3-state Potts model on the breathing kagome lattice, with J₁, J₂, J₃ and J₄′

The infinite breathing kagome lattice has sites (0,0), (2,0), (0,2), repeated with periods (5,0) and (0,5), with metric R² = x² + xy + y². Each site has one of 3 colours s, and H = Σ J δ(sᵢ, sⱼ), counting each pair once, with couplings labelled by symmetry class.

class | R² | example | pairs per site
1 | 4 | (0,0) to (2,0) | 1
2 | 9 | (−3,0) to (0,0) | 1
3 | 19 | (−3,0) to (0,2) | 2
4′ | 25 | (0,2) to (5,2) | 1

Bound the ground-state energy per site, E₀, for (J₁, J₂, J₃, J₄′) = (4, 1, −2, −2), (−4, −1, 1, −1), (12, 4, 1, 5) and (6, 3, 2, 5).

With spatial averages P = ⟨δ(sᵢ, sⱼ)⟩, the energy per site is E = J₁P₁ + J₂P₂ + 2J₃P₃ + J₄′P₄′. An inequality that holds in every state of a small cluster can be averaged over all the cluster's symmetry images. That makes it a linear constraint on these moments in any configuration, periodic or not. Below, a, b, c, … are the values on a cluster's sites, in order, and brackets give the classes of their pairs. Each step adds a constraint that the last optimum violates, and minimizes E again. The steps were picked from a wider search, with the final certificate known.

For (4, 1, −2, −2), E = 4P₁ + P₂ − 4P₃ − 2P₄′. Term by term, E ≥ −6 at the moments (P₁, P₂, P₃, P₄′) = (0, 0, 1, 1).
On the triangle a (2,0), b (5,0), c (0,5) [ab in class 2; ac in 3; bc in 4′], weights 1, 1, −1 give ⟨Σ N²⟩ = 3 + 2P₂ − 2P₃ − 2P₄′ ≥ 1, or L₁ = 1 + P₂ − P₃ − P₄′ ≥ 0. Here N is the total weight of the sites of one colour, and 3 integers with a given sum have the least Σ N² when as equal as possible. It was −1 at the last optimum; now linear programming gives E ≥ −5 at (0, 1, 1, 1).
On the triangle a (−3,0), b (0,0), c (0,2) [bc in 1; ab in 2; ac in 3], weights −1, 1, 1 give ⟨Σ N²⟩ = 3 + 2P₁ − 2P₂ − 2P₃ ≥ 1, or L₂ = 1 + P₁ − P₂ − P₃ ≥ 0. It was −1; now E ≥ −4 at (0, 0, 1, 0).
The certificate is E + 4 = 2L₁ + L₂ + 3P₁ + (1 − P₃), in which no term is negative. From above, a search of periodic cells suggests colour 1 where x − y ≡ 0, 7, 8 mod 15; colour 2 for 5, 12, 13; otherwise colour 3 (9-site cell). Per cell 0 of 9, 0 of 9, 18 of 18 and 0 of 9 pairs are alike, which matches the optimum, so E₀ = −4.
Relative to the ordering energy (a uniformly random configuration’s energy minus this one’s), −1/3 + 4 = 11/3, the gap went 55%, 27%, 0, and dropping one constraint reopens it to 55% (L₁) or 27% (L₂). For general couplings the multipliers are −J₄′ on L₁, −J₂ − J₄′ on L₂, J₁ + J₂ + J₄′ on P₁ and J₂ − 2J₃ + 2J₄′ on (1 − P₃). Varying J₃ alone, the proof holds for J₃ ≤ −3/2.

For (−4, −1, 1, −1), E = −4P₁ − P₂ + 2P₃ − P₄′. With L₁ and L₂, E ≥ −6 at (1, 1, 0, 1).
On the sites of L₂, weights 1, −1, 1 give ⟨Σ N²⟩ = 3 − 2P₁ − 2P₂ + 2P₃ ≥ 1, or L₃ = 1 − P₁ − P₂ + P₃ ≥ 0. It was −1; now E ≥ −5 at (1, 0, 0, 1).
On (0,0), (−5,2), (0,2) [ac in 1; ab in 3; bc in 4′], weights 1, 1, −1 give ⟨Σ N²⟩ = 3 − 2P₁ + 2P₃ − 2P₄′ ≥ 1, or L₄ = 1 − P₁ + P₃ − P₄′ ≥ 0. It was −1; now E ≥ −4 at (1, 1, 1, 1).
The certificate is E + 4 = L₃ + L₄ + 2(1 − P₁). Take colour 1 where x − y ≡ 0, 2, 13 mod 15; colour 2 for 8, 10, 12; otherwise colour 3 (9-site cell). Per cell 9 of 9, 0 of 9, 0 of 18 and 0 of 9 pairs are alike, and the moments are (1, 0, 0, 0), so E₀ = −4.
Relative to the ordering energy, −4/3 + 4 = 8/3, the gap went 75%, 38%, 0, and dropping one constraint reopens it to 38% (L₃) or 38% (L₄). The simpler choice of colour 1 where x − y ≡ 3 mod 5; colour 2 for 2; otherwise colour 3 (3-site cell) has moments (0, 0, 0, 1), so the certificate's nonzero terms are L₃ = 1 and 1 − P₁ = 1, and it lies 1 + 2·1 = 3 above the lower bound.

For (12, 4, 1, 5), E = 12P₁ + 4P₂ + 2P₃ + 5P₄′. With L₁ to L₄, E ≥ 0 at (0, 0, 0, 0).
On a (−3,0), b (0,0), c (−5,2), d (0,2) [ac, bd in 1; ab in 2; ad, bc in 3; cd in 4′], unit weights give ⟨Σ N²⟩ = 4 + 4P₁ + 2P₂ + 4P₃ + 2P₄′ ≥ 4+1+1, or L₅ = −1 + 2P₁ + P₂ + 2P₃ + P₄′ ≥ 0. It was −1; now E ≥ 1 at (0, 0, 1/2, 0).
On a (2,0), b (5,0), c (0,2), d (5,2), e (0,5), with [ab] for δ(a, b), add these lines, whose means follow the arrows:
  2([ac] + [bd]) → 4P₁
  2([ab] + [ce]) → 4P₂
  2[bc] + [ad] + [ae] + [de] → 5P₃
  2([be] + [cd]) → 4P₄′
Over 3⁵ states the least sum is 3, so L₆ = −3 + 4P₁ + 4P₂ + 5P₃ + 4P₄′ ≥ 0. It was −1/2; now E ≥ 6/5 at (0, 0, 3/5, 0).
On a (2,0), b (5,0), c (0,2), d (5,2), e (0,5), f (2,5), add:
  2([ac] + [bd] + [ef]) → 6P₁
  2([ab] + [ce] + [df]) → 6P₂
  [ad] + [ae] + [bc] + [bf] + [cf] + [de] → 6P₃
  2([af] + [be] + [cd]) → 6P₄′
Over 3⁶ states the least sum is 4, so L₇ = −2 + 3P₁ + 3P₂ + 3P₃ + 3P₄′ ≥ 0. It was −1/5; now E ≥ 4/3 at (0, 0, 2/3, 0).
The certificate is E − 4/3 = (2/3)L₇ + 10P₁ + 2P₂ + 3P₄′. Take colour 1 where x − y ≡ 0, 5, 12, 13 mod 20; colour 2 for 2, 3, 10, 15; otherwise colour 3 (12-site cell). Per cell 0 of 12, 0 of 12, 16 of 24 and 0 of 12 pairs are alike, which matches the optimum, so E₀ = 4/3.
Relative to the ordering energy, 23/3 − 4/3 = 19/3, the gap went 21%, 5.3%, 2.1%, 0, and dropping one constraint reopens it to 2.1% (L₇). As P₃ = 2/3 + (1/3)L₇ − P₁ − P₂ − P₄′, any configuration within ε of E₀ has 2/3 − (1/2)ε ≤ P₃ ≤ 2/3 + (1/2)ε.

For (6, 3, 2, 5), E = 6P₁ + 3P₂ + 4P₃ + 5P₄′. With L₁ to L₇, E ≥ 7/3 at (0, 1/3, 1/3, 0).
The certificate is E − 7/3 = (1/3)L₅ + (2/3)L₆ + (8/3)P₁ + 2P₄′. Take colour 1 where x − y ≡ 0, 3, 12, 15 mod 20; colour 2 for 7, 8, 17, 18; otherwise colour 3 (12-site cell). Per cell 0 of 12, 4 of 12, 8 of 24 and 0 of 12 pairs are alike, which matches the optimum, so E₀ = 7/3.
Relative to the ordering energy, 6 − 7/3 = 11/3, dropping one constraint reopens the gap to 2.3% (L₅). Dropping just L₆ costs nothing. For general couplings the multipliers are (8J₃ − 5J₂)/3 on L₅, (2J₂ − 2J₃)/3 on L₆, (3J₁ + 2J₂ − 8J₃)/3 on P₁ and J₄′ − J₂ on P₄′. Varying J₄′ alone, the proof holds for J₄′ ≥ 3. Below 3 the structure is beaten by colour 1 where 2x + y ≡ 0, 9 mod 10; colour 2 for 4, 5; otherwise colour 3 (6-site cell), with moments (0, 0, 1/3, 1/3).

The searches whose results were kept took 0.4 s.